A sum of squares for a compass model on an infinite decorated chain of three sites per cell

Each site has a spin ½ with Pauli matrices X, Y, Z, and a string is a product of these. H is the sum of h over all shifts of the site numbers by multiples of 3. Enclose the ground-state energy per cell, e₀, for
  (a) h = −Z₁Z₂ − X₁X₃ − 2Z₂Z₄ − 2X₂X₅ − 3Y₃Y₅ − 2Z₃Z₆
  (b) h = X₁X₂ + Y₁Y₃ + Z₂Z₄ + X₂X₅ + Z₃Z₅ + X₃X₆

Bounds are rounded outwards (lower ones down, upper ones up). Unless stated otherwise, percentages come from the rounded numbers as printed.

(a) Giving each term its own lowest eigenvalue, e₀ ≥ −11. The aim is to write the energy as a constant plus squares A†A, whose means cannot be negative. H is unchanged by shifts. Average the ground state over them, and write ≃ between operators that then have equal means. In A†A, two strings with real coefficients leave a cross term only if they commute, and a relative factor i reverses that. Take
  A₁ = 2 − X₄X₆ − 2Z₁Z₄
    A₁² = 9 − 4X₄X₆ − 8Z₁Z₄ ≃ 9 − 4X₁X₃ − 8Z₁Z₄
  A₂ = 10 − 3X₁X₃ − 4Y₃Y₅ − 8Z₃Z₆
    A₂² = 189 − 60X₁X₃ − 80Y₃Y₅ − 160Z₃Z₆
  A₃ = 2X₂ − 4X₅ + 2iY₃Z₅ − iZ₄Y₅ − 2iY₅Z₇
    A₃†A₃ = 29 − 16X₂X₅ − 16Y₃Y₅ − 8Z₄Z₅ − 16Z₅Z₇ + 4Z₄Z₇ ≃ 29 − 16X₂X₅ − 16Y₃Y₅ − 8Z₁Z₂ − 16Z₂Z₄ + 4Z₁Z₄
Let W = 5A₁² + A₂² + 10A₃†A₃, and compare it with the energy term by term:
operator | coefficient in W | in 80h
Z₁Z₂ | 10·(−8) = −80 | −80
X₁X₃ | 5·(−4) − 60 = −80 | −80
Z₂Z₄ | 10·(−16) = −160 | −160
X₂X₅ | 10·(−16) = −160 | −160
Y₃Y₅ | −80 + 10·(−16) = −240 | −240
Z₃Z₆ | −160 | −160
Z₁Z₄ | 5·(−8) + 10·4 = 0 | 0
1 | 5·9 + 189 + 10·29 = 524 | 0
So 80h ≃ W − 524. As ⟨W⟩ ≥ 0, e₀ ≥ −6.55.

For an upper bound, take the state (unnormalized, with Z = 1 on ↑), repeated every three sites:
  4|↑↑↑⟩ + |↑↓↑⟩ − |↓↓↑⟩ on sites 3, 5 and 7, with ⟨X₃⟩ = −1/9, ⟨Z₃⟩ = 8/9, ⟨X₅⟩ = ⟨Y₃Y₅⟩ = 4/9, ⟨Z₅⟩ = ⟨Z₅Z₇⟩ = 7/9, ⟨X₇⟩ = 0, ⟨Z₇⟩ = 1
A term's mean is the product of its parts' means in the blocks. This gives ⟨h⟩ = −7/9 − 2·(7/9) − 2·(4/9)·(4/9) − 3·(4/9) − 2·(8/9)·(8/9) = −457/81 ≤ −5.6419.

Hence −6.55 ≤ e₀ ≤ −5.6419, a gap of 16% of the trial energy's depth below the spectrum's mean (at 0). A ring of 12 sites gives −6.035 (uncertified). Of the unrounded lower bound's slack in that ring, in shares rounded to add up, the squares in turn hold 7%, 38%, 55%.

(b) Term by term, e₀ ≥ −6. Average as before. Take
  A₁ = 6 + 2Y₁Y₃ + 4Z₃Z₅ + 4X₃X₆ + 2iX₂Z₃Y₅ + iX₃Y₄Z₆
    A₁†A₁ = 77 + 24Y₁Y₃ + 48Z₃Z₅ + 48X₃X₆ − 8Y₁X₂X₃Y₅ + 4Y₁Z₃Y₄Z₆ + 16X₂X₅ − 8Y₃Y₄Z₅Z₆ + 16X₂Y₃Y₅X₆ + 8Y₄Y₆ ≃ 77 + 32Y₁Y₃ + 48Z₃Z₅ + 48X₃X₆ − 8Y₁X₂X₃Y₅ + 4Y₁Z₃Y₄Z₆ + 16X₂X₅ − 8Y₃Y₄Z₅Z₆ + 16X₂Y₃Y₅X₆
  A₂ = 5X₂X₅ − 2Y₄Y₆ − 2iY₂Z₄X₅ + iY₁X₃Z₅ − 2iY₃Z₅X₆ − iX₂Y₅Z₇ + 4X₂X₄
    A₂†A₂ = 55 − 20X₂Y₄X₅Y₆ + 20Z₂Z₄ + 10Y₁X₂X₃Y₅ − 20X₂Y₃Y₅X₆ + 10Z₅Z₇ + 40X₄X₅ − 8Y₂X₄X₅Y₆ + 8Y₃Y₄Z₅Z₆ + 4Z₂Z₄Z₅Z₇ ≃ 55 − 20X₂Y₄X₅Y₆ + 30Z₂Z₄ + 10Y₁X₂X₃Y₅ − 20X₂Y₃Y₅X₆ + 40X₁X₂ − 8Y₂X₄X₅Y₆ + 8Y₃Y₄Z₅Z₆ + 4Z₂Z₄Z₅Z₇
  A₃ = 2Z₂Z₄ − Z₅Z₇ + 2iX₁Y₂Z₄
    A₃†A₃ = 9 − 4Z₂Z₄Z₅Z₇ + 8X₁X₂
  A₄ = 10 + 5Z₂Z₄ + 8X₂X₅ + 5Y₄Y₆ − 2iY₁Z₃X₆ + 2iZ₂X₄Y₆ − 4iZ₄X₅Y₆
    A₄†A₄ = 238 + 120Z₂Z₄ + 160X₂X₅ + 80Y₄Y₆ + 80X₂Y₄X₅Y₆ + 32Y₂X₄X₅Y₆ − 20Y₁Z₃Y₄Z₆ + 40X₄X₅ ≃ 238 + 120Z₂Z₄ + 160X₂X₅ + 80Y₁Y₃ + 80X₂Y₄X₅Y₆ + 32Y₂X₄X₅Y₆ − 20Y₁Z₃Y₄Z₆ + 40X₁X₂
Let W = 5A₁†A₁ + 4A₂†A₂ + 4A₃†A₃ + A₄†A₄:
operator | in W | in 240h
X₁X₂ | 4·40 + 4·8 + 40 = 232 | 240
Y₁Y₃ | 5·32 + 80 = 240 | 240
Z₂Z₄ | 4·30 + 120 = 240 | 240
X₂X₅ | 5·16 + 160 = 240 | 240
Z₃Z₅ | 5·48 = 240 | 240
X₃X₆ | 5·48 = 240 | 240
Y₁X₂X₃Y₅ | 5·(−8) + 4·10 = 0 | 0
Y₁Z₃Y₄Z₆ | 5·4 − 20 = 0 | 0
Y₃Y₄Z₅Z₆ | 5·(−8) + 4·8 = −8 | 0
X₂Y₃Y₅X₆ | 5·16 + 4·(−20) = 0 | 0
X₂Y₄X₅Y₆ | 4·(−20) + 80 = 0 | 0
Y₂X₄X₅Y₆ | 4·(−8) + 32 = 0 | 0
Z₂Z₄Z₅Z₇ | 4·4 + 4·(−4) = 0 | 0
1 | 5·77 + 4·55 + 4·9 + 238 = 879 | 0
So 240h ≃ W − 879 + 8X₁X₂ + 8Y₃Y₄Z₅Z₆. As ⟨W⟩ ≥ 0 and no string's mean exceeds 1 in size, e₀ ≥ (−879 − 8 − 8)/240 = −179/48 ≥ −3.7292.

For an upper bound, take these blocks side by side, repeated every six sites:
  3|↑↑↑⟩ + 2|↑↑↓⟩ + 3|↑↓↑⟩ + 4|↑↓↓⟩ + 4|↓↑↑⟩ + 3|↓↑↓⟩ + 2|↓↓↑⟩ + 3|↓↓↓⟩ on sites 2, 4 and 6, with ⟨X₂⟩ = ⟨X₆⟩ = 18/19, ⟨Z₂⟩ = ⟨Z₆⟩ = 0, ⟨X₄⟩ = 17/19, ⟨Z₂Z₄⟩ = ⟨Y₄Y₆⟩ = −6/19
  3|↑↑↑⟩ − 2|↑↑↓⟩ − 3|↑↓↑⟩ + 4|↑↓↓⟩ − 4|↓↑↑⟩ + 3|↓↑↓⟩ + 2|↓↓↑⟩ − 3|↓↓↓⟩ on sites 5, 7 and 9, with ⟨X₅⟩ = ⟨X₉⟩ = −18/19, ⟨Z₅⟩ = ⟨Z₉⟩ = 0, ⟨X₇⟩ = −17/19, ⟨Z₅Z₇⟩ = ⟨Y₇Y₉⟩ = −6/19
The terms of h and of its shift by 3 give e₀ ≤ [(−17/19)·(18/19) − 6/19 − 6/19 + (18/19)·(−18/19) + (−18/19)·(18/19) + (17/19)·(−18/19) − 6/19 − 6/19 + (−18/19)·(18/19) + (18/19)·(−18/19)]/2 = −1182/361 ≤ −3.2742.

Hence −3.7292 ≤ e₀ ≤ −3.2742, a gap of 14% of the trial energy's depth below the spectrum's mean (at 0). A ring of 12 sites gives −3.417. The squares hold 28%, 21%, 8%, 31%, and the leftover terms 12%.